Raising a lower bound with T1 and T2 operators, a few at a time: 7 electrons in 6 orbitals of the radical [CH]=[Se]

The radical CHSe (SMILES [CH]=[Se]). It lies in the xy plane. Bond lengths in Å: C–Se 1.70. We keep 7 electrons in 6 localized ROHF/def2-SVP orbitals of the doublet, and freeze the other 34. Filled in the mean field: 1 = σ(C–Se), 2 = s(Se), 3 = πz(C–Se). Half filled: 4 = π*(C–Se). Empty: 5 = πz*(C–Se), 6 = σ*(C–Se).

Let a_p and b_p remove an up and a down electron from orbital p, and E_pq = a_p†a_q + b_p†b_q. Then H = Σ h_pq E_pq + ½ Σ (pq|rs) (E_pq E_rs − δ_qr E_ps) is defined by these rounded integrals, with h_pq = h_qp and (pq|rs) = (qp|rs) = (rs|pq). Any others are set to zero. That can drop small repulsion integrals, apart from their mean field, which we add to h. With that and the rounding, this H is only a model of the active space. Energies are in millihartree.
h11 = −3391, h22 = −2789, h33 = −2568, h44 = −2389, h55 = −2406, h66 = −2334, h12 = −214, h14 = 54, h16 = −77, h24 = 31, h26 = 207, h35 = −50, h46 = −37
(11|11) = 658, (11|22) = 332, (11|33) = 427, (11|44) = 427, (11|55) = 449, (11|66) = 526, (22|22) = 517, (22|33) = 348, (22|44) = 269, (22|55) = 308, (22|66) = 365, (33|33) = 383, (33|44) = 334, (33|55) = 379, (33|66) = 388, (44|44) = 478, (44|55) = 411, (44|66) = 391, (55|55) = 451, (55|66) = 415, (66|66) = 478
(12|12) = 12, (13|13) = 50, (14|14) = 28, (15|15) = 27, (16|16) = 111, (23|23) = 46, (24|24) = 24, (25|25) = 37, (26|26) = 46, (34|34) = 12, (35|35) = 109, (36|36) = 22, (45|45) = 26, (46|46) = 26, (56|56) = 28
(11|12) = 19, (11|14) = −21, (11|16) = 85, (11|24) = −12, (11|26) = −76, (11|35) = 65, (22|14) = −20, (22|16) = −62, (22|26) = 29, (22|35) = −91, (22|46) = 29, (33|12) = 15, (33|14) = −11, (33|16) = 11, (33|26) = −39, (44|14) = 29, (44|16) = 78, (44|24) = −8, (44|26) = −38, (44|35) = 88, (44|46) = −13, (55|16) = 73, (55|26) = −39, (55|35) = 78, (55|46) = −10, (66|12) = 8, (66|14) = −17, (66|16) = 56, (66|26) = −42, (66|35) = 34
(12|16) = −16, (12|26) = −18, (12|35) = −9, (13|15) = 21, (13|23) = 20, (13|25) = −20, (13|45) = 13, (13|56) = 32, (14|16) = 12, (14|35) = 16, (14|46) = 8, (15|36) = 17, (15|45) = 12, (15|56) = 18, (16|26) = −14, (16|35) = 82, (16|46) = −19, (23|25) = −40, (23|36) = −16, (23|56) = 9, (24|26) = 9, (25|36) = 9, (25|56) = −11, (26|35) = −18, (34|45) = 11, (35|46) = −21

E₀ is the lowest energy of this finite-basis H for 7 electrons with total spin 1/2. ⟨H⟩ is linear in the moments γ_pq = ⟨E_pq⟩ and Γ(pq|rs) = ⟨E_pq E_rs⟩ − δ_qr γ_ps, the spin-free one- and two-electron reduced density matrices (RDMs). As H is real, we can take the state to be real, with γ_pq = γ_qp and Γ(pq|rs) = Γ(rs|pq) = Γ(qp|sr). Minimizing ⟨H⟩ over all values of the moments that meet a chosen set of necessary conditions is a semidefinite program, and gives a lower bound (the variational 2-RDM method, or bootstrap).

Our operators are the excitations E_pq, the triplet excitations M_pq = √6 b_p†a_q, the singlet pairs S_pq = b_q a_p + b_p a_q, the triplet pairs T_pq = √6 a_q a_p, the hole pairs S† and T†, and c_p = √2 a_p and c†. The square roots only clear fractions. Averaging a state over all directions of its spin leaves γ and Γ unchanged, so we always do so, for trial states too. Then γ and Γ determine the averages of our operators' products, through ⟨a_p†a_q⟩ = γ_pq/2, ⟨a_p†b_r†b_s a_q⟩ = [2Γ(pq|rs) + Γ(ps|rq)]/6 and ⟨a_p†a_r†a_s a_q⟩ = [Γ(pq|rs) − Γ(ps|rq)]/6, and the same with a and b exchanged.

The N-representability conditions that we impose are:
- Sum rules, two for the number of electrons and one for the total spin: Σ γ_pp = 7, Σ_r Γ(pq|rr) = 6γ_pq and Σ Γ(pq|qp) = −12.
- The square O†O has ⟨O†O⟩ ≥ 0 for every real combination O of the operators in a chosen basis, so that their moment matrix ⟨A†B⟩ is positive semidefinite. It has a block for each type of operator, and the constant 1 counts as type E. Complete blocks give the P (S, T), Q (S†, T†) and G (E, M) conditions.

For a cubic operator O, the three-body terms cancel in the anticommutator {O†, O} = O†O + OO†, which we take as its square. So ⟨{O†, O}⟩ ≥ 0 is one more condition on the same moments (Erdahl). Cubic operators in the basis get blocks of their own, with entries ⟨{A†, B}⟩. The blocks Ec and Ma hold the products E_pq c_r (spin 1/2) and M_pq a_r (spin 3/2), and if complete they give the T2 condition. Sc and Ta hold S_pq c_r (spin 1/2) and T_pq a_r (spin 3/2), and give T1. Not all are independent, as S_pq c_r + S_qr c_p + S_rp c_q = 0.

This H is small enough to diagonalize, so we do that first. To make a trial state, we take the main kets of the exact lowest state, and optimize and round their amplitudes. This trial state, which we don't normalize, gives an upper bound. In its kets, pq creates the singlet pair a_p†b_q† + a_q†b_p†, pp creates a_p†b_p†, and a lone p creates a_p†.
ψ = 500|11 22 33 4⟩ − 95|11 22 55 4⟩ − 40|11 22 34 5⟩ − 29|22 33 66 4⟩ − 19|16 22 35 4⟩ − 12|11 33 55 4⟩ − 12|11 33 66 4⟩ + 12|13 22 56 4⟩ + 11|11 22 35 6⟩ + 11|11 26 35 4⟩ − 9|11 22 66 4⟩ + 9|22 33 46 1⟩ + 9|22 33 55 1⟩ + 9|22 55 66 4⟩ + 8|11 22 35 4⟩ − 8|22 33 55 4⟩ − 7|12 33 66 4⟩ + 7|16 22 55 4⟩ + 7|22 35 44 1⟩ − 6|22 33 66 1⟩ + 5|22 33 44 1⟩ − 4|12 33 55 4⟩ − 3|11 33 44 2⟩ + 3|11 33 44 6⟩ + 3|11 55 66 4⟩ + 3|12 55 66 4⟩ + 3|22 33 44 6⟩ + 3|22 34 66 5⟩ + 3|22 55 66 1⟩ + 2|11 23 56 4⟩ + 2|11 24 33 6⟩ − 2|11 26 55 4⟩ − 2|11 33 55 2⟩ − 2|11 35 44 2⟩ − 2|13 22 44 5⟩ + 2|14 22 55 6⟩ − 2|16 22 45 3⟩ + 2|16 33 55 4⟩ − 2|22 44 55 1⟩ − 2|22 44 55 6⟩ − |11 45 66 3⟩
Its energy is U ≈ −12170.279, and its correlation energy, counted from its first ket, is 51. The orbitals hold 1.98, 2.00, 1.90, 1.00, 0.10 and 0.02 electrons. By the gap we mean U minus the lower bound, and by a gain or loss a rise or fall of the lower bound. We also use E₀ to judge our progress and decide when to stop.

We start with every linear and quadratic operator in the basis. The bound is then −12177.25.

At each step we look for single operators or small groups that would rule out the current minimizer, and shortlist them, mainly by cheap estimates that use ψ. We try each candidate by solving again, and keep the one that raises the bound most per operator. Those that we show or work through are picked afterwards: the winner, and a sample that favours large gains and violations. Choices are made before rounding, and ties or very near ties are broken arbitrarily. Gains, losses and computed bounds follow from the rounded gaps, so a very small gain or loss shows as zero. Moments, matrix entries, weights and other diagnostics are each rounded from unrounded values, so they can disagree in the last digits, or show as zero when small. Numbers are computed in floating point unless they are called proved. Proved bounds are rounded outwards, and the windows between them come from the printed numbers, as do percentages. By the minimizer we mean the optimal moments, taken near their analytic centre if they aren't unique.

The dual solution is a certificate: it writes ⟨H⟩ as the bound plus nonnegative terms, such as weighted squares. A term's slack is its value in ψ, so the slacks add up to the gap and show where the bound, or ψ, falls short. In a tight certificate, an operator's square can therefore have a large weight only if the operator nearly annihilates ψ. A certificate's split into squares isn't unique, so squares that we quote in different places can come from different splits.

Step 1. The gap is 6.97. We try 27 candidates, and show 6.
Slack in each block or other part of the certificate, leaving out any that rounds to zero: E 3.2, M 2.0, S 0.6, S† 0.6, T† 0.6.
Terms with most slack, taking at most one from each block: the square of M66 − 0.78 M16 + 0.64 M11 − 0.53 M35 + … with weight 44 has 1.0; the square of E16 + 0.68 E35 − 0.49 E22 + 2.06 + … with weight 197 has 0.9.
The off-diagonal moments that lower the minimizer's energy most, relative to ψ, are Γ(22|35) = 0.183 (0.168 in ψ; coefficient −182 in ⟨H⟩, counting every term with this moment), Γ(16|16) = −0.140 (−0.116 in ψ; coefficient 111 in ⟨H⟩), Γ(34|45) = −0.28 (−0.18 in ψ; coefficient 22 in ⟨H⟩) and Γ(16|35) = −0.192 (−0.180 in ψ; coefficient 164 in ⟨H⟩).
Gains from some candidates: E43c3, E43c5, E45c3 and E45c5 → 0.78; M33a5 and M43a4 → 0.08; M45a6, M51a6, M52a6 and M63a6 → 0.36; S33c4, S34c5, S45c3 and S55c4 → 0.77; S34c1, S34c6, S45c1 and S45c6 → 0.23; S45c3 and S55c4 → 0.14.
A larger group can help where its members can't. So when progress is slow, we may also add many of a block's operators at once, and repeatedly drop those that the certificate needs least. Of the groups along the way that are small enough for one step (never over 14) and keep over 15% of the gain that the pruning starts with, we take the one that gains most per operator. Blocks that are hardly violated or lack fewer than four operators are left out. A dash means that the operators added gain too little to be worth pruning, or that pruning left no such group. In blocks Ec, Ma and Sc the pruning starts from only 64 of the missing operators.
block | lowest eigenvalue if complete | missing operators | gain from all | group left by pruning | its gain | per operator
Ec | −0.089 | 216 | 5.63 | E43c3, E43c5, E45c3, E45c5 | 0.78 | 0.20
Ma | −0.036 | 90 | 3.88 | M11a4, M11a6, M13a5, M31a3, M31a5, M33a4, M33a6, M35a6, M41a4, M44a6, M51a5, M53a6, M61a6, M62a6 | 1.67 | 0.12
Sc | −0.090 | 90 | 3.90 | S33c4, S34c5, S45c3, S55c4 | 0.77 | 0.19
Ta | −0.010 | 20 | 0.49 | T12a3, T13a4, T13a6, T15a6, T23a6, T34a6, T45a6 | 0.35 | 0.050
We keep E43c3, E43c5, E45c3 and E45c5.

If a square averages to −v at the minimizer, forcing it up to zero should raise the bound by about kv²/2, where k is its stiffness. A new operator often gains more than that, since it allows other squares too. One extra solve gives the stiffness of every square: 1/k = gᵀ(∇²Φ)⁻¹g, where g is the gradient of that average with respect to the independent moments, and Φ = −μ Σ log det is the interior-point solver's barrier, summed over the blocks and scalar inequalities, at the central path's point with μ = gap/200.

Step 2. The gap is 6.19. We try 48 candidates, and show 12.
(a) The minimizer has Γ(46|64) = −0.020 (−0.010 in ψ; coefficient 26 in ⟨H⟩) and Γ(34|45) = −0.24 (−0.18 in ψ; coefficient 22 in ⟨H⟩). For A = E46c1, B = E45c3, C = E43c3 and D = E45c5,
⟨{A†, A}⟩ = 2γ44 − Γ(11|44) + Γ(11|66) + 2Γ(46|64) = 0.0022
⟨{A†, B}⟩ = Γ(13|65) = −0.0093, ⟨{B†, B}⟩ = 2γ44 − Γ(33|44) + Γ(33|55) + 2Γ(45|54) = 0.033
⟨{A†, C}⟩ = Γ(13|63) = −0.004, ⟨{B†, C}⟩ = Γ(33|35) + Γ(34|45) = −0.128, ⟨{C†, C}⟩ = γ44 + Γ(33|33) − Γ(33|44) = 0.97
⟨{A†, D}⟩ = Γ(15|65) = 0.002, ⟨{B†, D}⟩ = −Γ(34|45) − Γ(35|44) + Γ(35|55) = 0.128, ⟨{C†, D}⟩ = Γ(35|35) = −0.36, ⟨{D†, D}⟩ = γ44 − Γ(44|55) + Γ(55|55) = 0.96
So O = A + 0.7B + 0.1C − 0.07D has ⟨{O†, O}⟩ = −0.0068, against 0.028 in ψ.
Adding E46c1 would give the enlarged matrix the lowest eigenvalue −0.0078, whose eigenvector's square has stiffness 4400, which suggests a gain of 0.13. It gains 0.18.
(b) The minimizer has Γ(11|44) = 1.969 (1.978 in ψ) and Γ(46|64) = −0.020 (−0.010 in ψ; coefficient 26 in ⟨H⟩). For A = S46c1 and B = S14c6,
⟨{A†, A}⟩ = 4 − 2γ11 − 2γ44 − 2γ66 + Γ(11|44) + Γ(11|66) + 2Γ(44|66) + 2Γ(46|64) = 0.001
⟨{A†, B}⟩ = −2 + γ11 + γ44 + γ66 − Γ(11|44) − Γ(14|41) + Γ(16|61) − Γ(44|66) − Γ(46|64) = 0.018, ⟨{B†, B}⟩ = 4 − 2γ11 − 2γ44 − 2γ66 + 2Γ(11|44) + Γ(11|66) + 2Γ(14|41) + Γ(44|66) = 0.004
So O = A − 0.9B has ⟨{O†, O}⟩ = −0.028, against 0.025 in ψ.
Adding S14c6 and S46c1 would give eigenvalue −0.016 and stiffness 480, so we expect 0.06. They gain 0.07, though neither helps alone.
Gains from other candidates: E13c3 → 0.02; E23c3 → 0.01; E25c3 → 0.00; E31c5 → 0.00; E41c6 and E46c1 → 0.29; E41c6, E46c1 and E53c1 → 0.38; E65c3 → 0.00; M45a6, M51a6 and M63a6 → 0.28; S14c6, S46c1 and S46c2 → 0.08; T13a6, T23a6 and T45a6 → 0.09.
We keep E46c1, which takes two electrons from σ(C–Se) and σ*(C–Se) and puts one into π*(C–Se). Since E46c1 takes an electron from the nearly empty σ*(C–Se), and its adjoint puts an electron into the nearly full σ(C–Se), both nearly annihilate ψ, and its square averages to only 0.022 there. The new certificate has E46c1 in the square of E46c1 + 0.9 E45c3 − 0.61 E43c5 + 0.2 E43c3 + …, with weight 14, and its cross terms with E46c1 supply 25 of the coefficient 64 of Γ(13|65) in ⟨H⟩.

Step 3. The gap is 6.01. We try 48 candidates, and show 13.
(a) The minimizer has Γ(11|55) = 0.215 (0.184 in ψ) and Γ(55|66) = 0.028 (0.015 in ψ). For A = M51a6, B = M63a6 and C = M45a6,
⟨{A†, A}⟩ = 3γ55 − 2Γ(11|55) + Γ(11|66) − Γ(15|51) − Γ(16|61) − 2Γ(55|66) − Γ(56|65) = −0.002
⟨{A†, B}⟩ = −2Γ(13|65) − Γ(15|63) = 0.017, ⟨{B†, B}⟩ = 3γ66 − Γ(33|66) − 2Γ(36|63) − 3Γ(66|66) = 0.05
⟨{A†, C}⟩ = −3Γ(15|45) = 0.13, ⟨{B†, C}⟩ = −2Γ(35|46) − Γ(36|45) = −0.10, ⟨{C†, C}⟩ = 3γ44 − 2Γ(44|55) − 2Γ(44|66) − Γ(45|54) − Γ(46|64) + Γ(55|66) − Γ(56|65) = 2.82
So O = A − 0.4B − 0.06C has ⟨{O†, O}⟩ = −0.018, against 0.016 in ψ.
Adding M45a6, M51a6 and M63a6 would give eigenvalue −0.016 and stiffness 1600, so we expect 0.20. They gain 0.22, and separately they gain 0.00, 0.00 and 0.00.
(b) The minimizer has Γ(11|22) = 3.935 (3.951 in ψ) and γ66 = 0.0272 (0.0237 in ψ). For A = T12a6,
⟨{A†, A}⟩ = 6 − 3γ11 − 3γ22 − 3γ66 + Γ(11|22) + Γ(11|66) − Γ(12|21) − Γ(16|61) + Γ(22|66) − Γ(26|62) = −0.0018
So O = A has ⟨{O†, O}⟩ = −0.0018, against 0.0093 in ψ.
Adding T12a6 would give eigenvalue −0.0018 and stiffness 5300, so we expect 0.01. It gains 0.00.
(c) The minimizer has Γ(11|44) = 1.966 (1.978 in ψ) and Γ(46|64) = −0.017 (−0.010 in ψ; coefficient 26 in ⟨H⟩). For A = S14c6, B = S46c1 and C = S24c6,
⟨{A†, A}⟩ = 4 − 2γ11 − 2γ44 − 2γ66 + 2Γ(11|44) + Γ(11|66) + 2Γ(14|41) + Γ(44|66) = 0.005
⟨{A†, B}⟩ = −2 + γ11 + γ44 + γ66 − Γ(11|44) − Γ(14|41) + Γ(16|61) − Γ(44|66) − Γ(46|64) = 0.015, ⟨{B†, B}⟩ = 4 − 2γ11 − 2γ44 − 2γ66 + Γ(11|44) + Γ(11|66) + 2Γ(44|66) + 2Γ(46|64) = 0.006
⟨{A†, C}⟩ = −2γ12 + 2Γ(12|44) + Γ(12|66) + 2Γ(14|42) = 0.006, ⟨{B†, C}⟩ = γ12 − Γ(12|44) − Γ(14|42) + Γ(16|62) = −0.009, ⟨{C†, C}⟩ = 4 − 2γ22 − 2γ44 − 2γ66 + 2Γ(22|44) + Γ(22|66) + 2Γ(24|42) + Γ(44|66) = 0.02
So O = A − B − 0.5C has ⟨{O†, O}⟩ = −0.029, against 0.025 in ψ.
Adding S14c6, S24c6 and S46c1 would give eigenvalue −0.013 and stiffness 470, so we expect 0.04. They gain 0.04, though none of them helps alone.
Gains from other candidates: E13c3 → 0.03; E35c1 → 0.01; E41c6 → 0.11; E41c6, E46c2 and E53c1 → 0.22; E46c6 → 0.06; E51c3 → 0.09; M51a6 → 0.00; M51a6 and M63a6 → 0.05; M51a6 and M65a6 → 0.05; S14c3, S16c5 and S55c3 → 0.06.
We keep E41c6, which takes two electrons from σ(C–Se) and σ*(C–Se) and puts one into π*(C–Se). Since E41c6 takes an electron from the nearly empty σ*(C–Se), and its adjoint puts an electron into the nearly full σ(C–Se), both nearly annihilate ψ, and its square averages to only 0.018 there. The new certificate has E41c6 in the square of E46c1 + 0.97 E45c3 − 0.67 E43c5 − 0.42 E41c6 + …, with weight 12, and its cross terms with E41c6 supply 10 of the coefficient 28 of Γ(14|41) in ⟨H⟩.

Step 4. The gap is 5.90. We try 48 candidates, and show 7.
The minimizer has γ44 = 0.993 (0.999 in ψ) and Γ(46|64) = −0.016 (−0.010 in ψ; coefficient 26 in ⟨H⟩). For A = E46c1, B = E41c6, C = E45c3 and D = E41c1,
⟨{A†, A}⟩ = 2γ44 − Γ(11|44) + Γ(11|66) + 2Γ(46|64) = 0.0111
⟨{A†, B}⟩ = −γ44 − Γ(14|41) + Γ(16|61) − Γ(46|64) = 0.0056, ⟨{B†, B}⟩ = 2γ44 + Γ(11|66) + 2Γ(14|41) − Γ(44|66) = 0.0216
⟨{A†, C}⟩ = Γ(13|65) = −0.0081, ⟨{B†, C}⟩ = Γ(15|63) = −0.0006, ⟨{C†, C}⟩ = 2γ44 − Γ(33|44) + Γ(33|55) + 2Γ(45|54) = 0.035
⟨{A†, D}⟩ = Γ(11|16) + Γ(14|46) = −0.0829, ⟨{B†, D}⟩ = Γ(11|16) − Γ(14|46) − Γ(16|44) = 0.042, ⟨{C†, D}⟩ = Γ(13|15) = 0.000, ⟨{D†, D}⟩ = γ44 + Γ(11|11) − Γ(11|44) = 1.00
So O = A − 0.4B + 0.2C + 0.1D has ⟨{O†, O}⟩ = −0.0016, against 0.021 in ψ.
Adding E41c1 would give eigenvalue −0.0042 and stiffness 4200, so we expect 0.04. It gains 0.09.
Other candidates:
add | lowest eigenvector of the enlarged matrix | eigenvalue −v | eigenvector's square in ψ | k | kv²/2 | gain
E13c3 | 0.6 E45c3 + 0.5 E46c1 − 0.4 E43c5 + 0.2 E13c3 + … | −0.0019 | 0.013 | 11000 | 0.02 | 0.05
E42c6 | 0.7 E46c1 + 0.5 E45c3 − 0.4 E43c5 + 0.2 E42c6 + … | −0.0014 | 0.012 | 5900 | 0.01 | 0.03
E46c6 | 0.8 E46c1 + 0.4 E45c3 − 0.3 E41c6 − 0.07 E46c6 + … | −0.0042 | 0.014 | 4200 | 0.04 | 0.09
E51c3 | 0.6 E45c3 + 0.6 E46c1 − 0.4 E43c5 + 0.03 E51c3 + … | −0.0033 | 0.013 | 13000 | 0.07 | 0.10
E53c1 | 0.7 E46c1 + 0.5 E45c3 − 0.3 E41c6 − 0.03 E53c1 + … | −0.0034 | 0.012 | 6000 | 0.03 | 0.09
M45a6, M51a6, M63a6 | 0.9 M51a6 − 0.3 M63a6 − 0.05 M45a6 | −0.017 | 0.013 | 1600 | 0.23 | 0.23
We keep E51c3, which takes two electrons from σ(C–Se) and πz(C–Se) and puts one into πz*(C–Se).

Step 5. The gap is 5.80. We try 48 candidates, and show 7.
The minimizer has Γ(11|33) = 3.751 (3.777 in ψ) and Γ(13|31) = −1.864 (−1.880 in ψ; coefficient 50 in ⟨H⟩). For A = T13a6, B = T23a6 and C = T45a6,
⟨{A†, A}⟩ = 6 − 3γ11 − 3γ33 − 3γ66 + Γ(11|33) + Γ(11|66) − Γ(13|31) − Γ(16|61) + Γ(33|66) − Γ(36|63) = 0.0010
⟨{A†, B}⟩ = −3γ12 + Γ(12|33) + Γ(12|66) − Γ(13|32) − Γ(16|62) = 0.016, ⟨{B†, B}⟩ = 6 − 3γ22 − 3γ33 − 3γ66 + Γ(22|33) + Γ(22|66) − Γ(23|32) − Γ(26|62) + Γ(33|66) − Γ(36|63) = 0.042
⟨{A†, C}⟩ = Γ(14|35) − Γ(15|34) = −0.07, ⟨{B†, C}⟩ = Γ(24|35) − Γ(25|34) = 0.01, ⟨{C†, C}⟩ = 6 − 3γ44 − 3γ55 − 3γ66 + Γ(44|55) + Γ(44|66) − Γ(45|54) − Γ(46|64) + Γ(55|66) − Γ(56|65) = 2.82
So O = A − 0.3B + 0.03C has ⟨{O†, O}⟩ = −0.0067, against 0.0063 in ψ.
Adding T13a6, T23a6 and T45a6 would give eigenvalue −0.0063 and stiffness 2300, so we expect 0.05. They gain 0.07, though none of them helps alone.
Other candidates:
add | eigenvector | −v | in ψ | k | kv²/2 | gain
E15c3 | 0.6 E45c3 + 0.5 E15c3 + 0.4 E46c1 − 0.3 E43c5 + … | −0.0083 | 0.014 | 1000 | 0.03 | 0.09
E46c6 | 0.8 E46c1 + 0.4 E45c3 − 0.3 E41c6 − 0.07 E46c6 + … | −0.0043 | 0.013 | 4800 | 0.04 | 0.10
M45a6, M51a6 | M51a6 − 0.04 M45a6 | −0.0087 | 0.016 | 1300 | 0.05 | 0.06
M45a6, M51a6, M63a6 | 0.9 M51a6 − 0.4 M63a6 − 0.05 M45a6 | −0.017 | 0.013 | 1500 | 0.22 | 0.22
M51a5, M61a6, M62a6 | 0.9 M61a6 − 0.4 M62a6 + 0.2 M51a5 | −0.0048 | 0.0090 | 3900 | 0.04 | 0.04
T13a6, T23a6, T34a6 | 0.9 T13a6 − 0.3 T23a6 + 0.1 T34a6 | −0.0069 | 0.0059 | 2300 | 0.05 | 0.07
We keep E46c6, which takes two electrons from σ*(C–Se) and puts one into π*(C–Se).

Step 6. The gap is 5.70. We try 48 candidates, and show 7.
add | eigenvector | −v | in ψ | k | kv²/2 | gain
E15c3 | 0.6 E45c3 + 0.5 E15c3 + 0.4 E46c1 − 0.4 E43c5 + … | −0.0085 | 0.014 | 960 | 0.03 | 0.09
E61c6 | 0.6 E46c1 + 0.5 E45c3 − 0.4 E43c5 + 0.1 E61c6 + … | −0.00065 | 0.011 | 19000 | <0.01 | 0.02
E65c3 | 0.6 E45c3 + 0.5 E46c1 − 0.5 E43c5 − 0.2 E65c3 + … | −0.0020 | 0.013 | 3500 | 0.01 | 0.01
M13a6, M51a6, M65a6 | 0.8 M65a6 + 0.6 M51a6 + 0.1 M13a6 | −0.013 | 0.013 | 1700 | 0.14 | 0.15
M45a6, M51a6, M63a6 | 0.9 M51a6 − 0.4 M63a6 − 0.05 M45a6 | −0.017 | 0.013 | 1500 | 0.22 | 0.21
M51a6, M63a6 | M51a6 − 0.3 M63a6 | −0.010 | 0.012 | 1400 | 0.07 | 0.07
T12a6 | T12a6 | −0.00080 | 0.0093 | 5200 | <0.01 | 0.00
We keep E15c3, which takes two electrons from πz(C–Se) and πz*(C–Se) and puts one into σ(C–Se). The new certificate has E15c3 in the square of E46c1 + 0.93 E45c3 − 0.63 E43c5 + 0.28 E15c3 + …, with weight 14, and its cross terms with E15c3 supply 20 of the coefficient 108 of γ14 in ⟨H⟩.

Step 7. The gap is 5.61. We try 49 candidates, and show 8.
(a) The minimizer has Γ(11|33) = 3.750 (3.777 in ψ) and Γ(13|31) = −1.862 (−1.880 in ψ; coefficient 50 in ⟨H⟩). For A = T13a6, B = T23a6 and C = T45a6,
⟨{A†, A}⟩ = 6 − 3γ11 − 3γ33 − 3γ66 + Γ(11|33) + Γ(11|66) − Γ(13|31) − Γ(16|61) + Γ(33|66) − Γ(36|63) = 0.000
⟨{A†, B}⟩ = −3γ12 + Γ(12|33) + Γ(12|66) − Γ(13|32) − Γ(16|62) = 0.016, ⟨{B†, B}⟩ = 6 − 3γ22 − 3γ33 − 3γ66 + Γ(22|33) + Γ(22|66) − Γ(23|32) − Γ(26|62) + Γ(33|66) − Γ(36|63) = 0.04
⟨{A†, C}⟩ = Γ(14|35) − Γ(15|34) = −0.08, ⟨{B†, C}⟩ = Γ(24|35) − Γ(25|34) = 0.01, ⟨{C†, C}⟩ = 6 − 3γ44 − 3γ55 − 3γ66 + Γ(44|55) + Γ(44|66) − Γ(45|54) − Γ(46|64) + Γ(55|66) − Γ(56|65) = 2.81
So O = A − 0.3B + 0.03C has ⟨{O†, O}⟩ = −0.0085, against 0.0063 in ψ.
Adding T13a6, T23a6 and T45a6 would give eigenvalue −0.0076 and stiffness 2400, so we expect 0.07. They gain 0.08, though none of them helps alone.
(b) The minimizer has Γ(66|66) = 0.016 (0.010 in ψ) and Γ(55|66) = 0.028 (0.015 in ψ). For A = M65a6, B = M11a5 and C = M23a6,
⟨{A†, A}⟩ = 3γ66 − Γ(55|66) − 2Γ(56|65) − 3Γ(66|66) = 0.000
⟨{A†, B}⟩ = Γ(11|66) + 2Γ(16|61) = 0.027, ⟨{B†, B}⟩ = 3γ11 − 3Γ(11|11) − Γ(11|55) − 2Γ(15|51) = 0.05
⟨{A†, C}⟩ = −Γ(23|56) − 2Γ(26|53) = 0.03, ⟨{B†, C}⟩ = 0, ⟨{C†, C}⟩ = 3γ22 − 2Γ(22|33) − 2Γ(22|66) − Γ(23|32) − Γ(26|62) + Γ(33|66) − Γ(36|63) = 0.31
So O = A − 0.4B − 0.1C has ⟨{O†, O}⟩ = −0.017, against 0.010 in ψ.
Adding M11a5, M23a6 and M65a6 would give eigenvalue −0.014 and stiffness 2400, so we expect 0.24. They gain 0.27, though none of them helps alone.
Gains from other candidates: E41c1 → 0.06; E51c6 → 0.01; E56c3 → 0.05; M11a5, M43a6 and M65a6 → 0.19; M11a5 and M65a6 → 0.16; M45a6, M51a6 and M63a6 → 0.18.
We keep M11a5, M23a6 and M65a6. The new certificate has M23a6 in the square of M65a6 − 0.52 M11a5 − 0.11 M23a6, with weight 28, and its cross terms with M23a6 supply 6.3 of the coefficient 18 of Γ(23|56) in ⟨H⟩.

Step 8. The gap is 5.34. We try 48 candidates, and show 10.
add | eigenvector | −v | in ψ | k | kv²/2 | gain
E13c3, E13c5, E65c5 | 0.5 E45c3 − 0.4 E13c5 + 0.4 E13c3 − 0.4 E43c5 + … | −0.0091 | 0.010 | 1800 | 0.07 | 0.07
E42c6 | 0.7 E46c1 + 0.4 E45c3 + 0.4 E42c6 − 0.3 E41c6 + … | −0.0030 | 0.011 | 4300 | 0.02 | 0.05
E46c2, E53c1, E56c3 | 0.7 E46c1 + 0.4 E45c3 − 0.4 E41c6 − 0.3 E46c2 + … | −0.0060 | 0.012 | 5000 | 0.09 | 0.14
E65c3 | 0.6 E45c3 − 0.5 E43c5 + 0.5 E46c1 − 0.2 E65c3 + … | −0.0030 | 0.013 | 1700 | 0.01 | 0.02
M13a4 | 0.9 M65a6 − 0.5 M11a5 − 0.1 M23a6 − 0.09 M13a4 | −0.0010 | 0.0076 | 35000 | 0.02 | 0.03
M22a5 | 0.7 M65a6 − 0.6 M22a5 − 0.4 M11a5 − 0.03 M23a6 | −0.0022 | 0.0040 | 21000 | 0.05 | 0.10
M43a6, M52a6 | 0.9 M65a6 − 0.4 M11a5 − 0.2 M52a6 − 0.1 M23a6 + … | −0.0029 | 0.0079 | 13000 | 0.05 | 0.08
M51a6, M52a6, M63a6 | 0.7 M51a6 + 0.5 M65a6 − 0.4 M52a6 − 0.2 M63a6 + … | −0.0059 | 0.0085 | 1900 | 0.03 | 0.10
M62a3 | 0.9 M65a6 − 0.4 M11a5 − 0.09 M23a6 + 0.021 M62a3 | −0.0025 | 0.0062 | 32000 | 0.10 | 0.09
M63a4 | 0.9 M65a6 − 0.4 M11a5 − 0.1 M23a6 − 0.03 M63a4 | −0.0028 | 0.0071 | 18000 | 0.07 | 0.08
We keep M22a5, which takes two electrons from s(Se) and πz*(C–Se) and puts one into s(Se).

Step 9. The gap is 5.24. We try 48 candidates, and show 10.
(a) The minimizer has Γ(66|66) = 0.015 (0.010 in ψ) and Γ(55|66) = 0.027 (0.015 in ψ). For A = M65a6, B = M11a5, C = M23a6 and D = M63a4,
⟨{A†, A}⟩ = 3γ66 − Γ(55|66) − 2Γ(56|65) − 3Γ(66|66) = 0.0191
⟨{A†, B}⟩ = Γ(11|66) + 2Γ(16|61) = 0.0259, ⟨{B†, B}⟩ = 3γ11 − 3Γ(11|11) − Γ(11|55) − 2Γ(15|51) = 0.0503
⟨{A†, C}⟩ = −Γ(23|56) − 2Γ(26|53) = 0.0353, ⟨{B†, C}⟩ = 0, ⟨{C†, C}⟩ = 3γ22 − 2Γ(22|33) − 2Γ(22|66) − Γ(23|32) − Γ(26|62) + Γ(33|66) − Γ(36|63) = 0.31
⟨{A†, D}⟩ = Γ(35|46) − Γ(36|45) = 0.100, ⟨{B†, D}⟩ = 0, ⟨{C†, D}⟩ = −3Γ(26|46) = −0.03, ⟨{D†, D}⟩ = 3γ66 + Γ(33|44) − 2Γ(33|66) − Γ(34|43) − Γ(36|63) − 2Γ(44|66) − Γ(46|64) = 2.80
So O = A − 0.5B − 0.1C − 0.04D has ⟨{O†, O}⟩ = −0.0019, against 0.0093 in ψ.
Adding M63a4 would give eigenvalue −0.0023 and stiffness 25000, so we expect 0.07. It gains 0.10.
(b) The minimizer has Γ(11|33) = 3.750 (3.777 in ψ) and Γ(13|31) = −1.863 (−1.880 in ψ; coefficient 50 in ⟨H⟩). For A = T13a6, B = T23a6 and C = T45a6,
⟨{A†, A}⟩ = 6 − 3γ11 − 3γ33 − 3γ66 + Γ(11|33) + Γ(11|66) − Γ(13|31) − Γ(16|61) + Γ(33|66) − Γ(36|63) = 0.0038
⟨{A†, B}⟩ = −3γ12 + Γ(12|33) + Γ(12|66) − Γ(13|32) − Γ(16|62) = 0.0167, ⟨{B†, B}⟩ = 6 − 3γ22 − 3γ33 − 3γ66 + Γ(22|33) + Γ(22|66) − Γ(23|32) − Γ(26|62) + Γ(33|66) − Γ(36|63) = 0.044
⟨{A†, C}⟩ = Γ(14|35) − Γ(15|34) = −0.08, ⟨{B†, C}⟩ = Γ(24|35) − Γ(25|34) = 0.01, ⟨{C†, C}⟩ = 6 − 3γ44 − 3γ55 − 3γ66 + Γ(44|55) + Γ(44|66) − Γ(45|54) − Γ(46|64) + Γ(55|66) − Γ(56|65) = 2.82
So O = A − 0.4B + 0.03C has ⟨{O†, O}⟩ = −0.0050, against 0.0069 in ψ.
Adding T13a6, T23a6 and T45a6 would give eigenvalue −0.0046 and stiffness 2300, so we expect 0.02. They gain 0.03, though none of them helps alone.
Gains from other candidates: E42c6 → 0.05; E46c2, E53c1 and E56c3 → 0.15; E53c1 → 0.04; E61c6 → 0.02; E63c5, E65c3 and E65c5 → 0.04; E65c3 → 0.02; M13a4 → 0.04; M41a5 → 0.01.
We keep M63a4, which takes two electrons from πz(C–Se) and π*(C–Se) and puts one into σ*(C–Se). The new certificate has M63a4 in the square of M65a6 − 0.74 M22a5 − 0.55 M11a5 − 0.03 M63a4 + …, with weight 37.

At step 3 we also tried adding many operators at once and pruning them, but got no better small group. With 14 operators added, the bound is −12175.42 and the gap is 5.14. We stop here, after trying two more steps and undoing them, because they gain little per operator. The first one's best candidate, M11a3, M31a6 and M43a6, would gain 0.19, which is only 0.063 per operator. Adding many operators at once and pruning them gives no better small group.

To judge what completing one block would gain, we can add up kv²/2 over the negative eigenvectors that it would have at the last minimizer:
block | lowest eigenvalue | Σ kv²/2 | gain
Ec | −0.029 | 7.6 | 3.80
Ma | −0.023 | 2.3 | 2.07
Sc | −0.040 | 1.5 | 2.15
Ta | −0.0065 | 0.10 | 0.14
Completing every cubic block would leave a gap of 1.306.

To see which of the first 8 choices still matter, we take each out of the final basis in turn:
operators | gain when added | loss if removed now
E43c3, E43c5, E45c3, E45c5 | 0.78 | 1.28
E46c1 | 0.18 | 0.42
E41c6 | 0.11 | 0.13
E51c3 | 0.10 | 0.14
E46c6 | 0.10 | 0.12
E15c3 | 0.09 | 0.10
M11a5, M23a6, M65a6 | 0.27 | 0.47
M22a5 | 0.10 | 0.12

A cheaper search takes the candidate with the highest score per operator at each step, without trying the others. Let −v be the lowest eigenvalue that the candidate's block would have at the minimizer, and s the average in ψ of that eigenvector's square. To offset the factors √6, we divide the violations in blocks Ma and Ta by 1.5 before comparing them. From the same start, each score picks up to 13 operators, and stops sooner if it finds no candidate that fits. These are its picks, and the gap after each:
By the violation v: S33c4, S34c5, S45c3 and S55c4 → 6.20; S44c6 → 6.12; S46c1 → 5.95; S14c6 → 5.76; S44c1 → 5.66; S11c4 → 5.51; S11c6 → 5.45; S24c6 → 5.37; S44c2 → 5.35; S12c6 → 5.28.
By the relative violation v/(v + s): S45c3 and S55c4 → 6.83; S44c1 → 6.83; S11c6 → 6.80; S46c1 → 6.65; S44c6 → 6.64; S35c4 → 6.43; S33c4 → 5.83; S16c4 → 5.62; S44c2 → 5.58; S44c5 → 5.57; S14c3 → 5.54; S46c3 → 5.50.
By their product v²/(v + s): S33c4, S34c5, S45c3 and S55c4 → 6.20; S44c6 → 6.12; S14c6 and S46c1 → 5.76; S44c1 → 5.66; S11c4 → 5.51; S11c6 → 5.45; S14c3, S44c5 and S46c3 → 5.39.
By the estimate kv²/2, capped at gap × v/(v + s): E43c3, E43c5, E45c3 and E45c5 → 6.19; E46c1 → 6.01; M45a6, M51a6, M52a6 and M63a6 → 5.71; M11a3 → 5.41; E15c3 → 5.32; E51c3 → 5.24; M14a5 → 5.17.
The search above left 5.24 after 13 operators.

The sum-of-squares certificate for the conditions that we chose, rounded to rational numbers and verified in exact arithmetic, proves E₀ ≥ −12175.42. These are some of its main squares:
weight | operator | slack
325 | E16 − 0.33 E22 + 0.3 E35 + 0.96 + … | 0.5
125 | E11 + 0.94 E66 + 0.47 E22 − 3.6 + … | 0.3
95 | E35 − 0.26 E33 − 0.21 E22 + 0.82 + … | 0.6
65 | M16 + 0.33 M26 + 0.32 M35 − 0.25 M66 + … | 0.3
37 | M65a6 − 0.74 M22a5 − 0.55 M11a5 − 0.05 M23a6 + … | 0.2
14 | E46c1 + 0.91 E45c3 − 0.6 E43c5 − 0.41 E41c6 + … | 0.4

With the trial state, we have proved −12175.42 ≤ E₀ ≤ −12170.27, a window of 5.15, or 10% of ψ's correlation energy. Our earlier diagonalization gave E₀ ≈ −12170.43, so the lower bound is off by 4.99 and the upper by 0.16.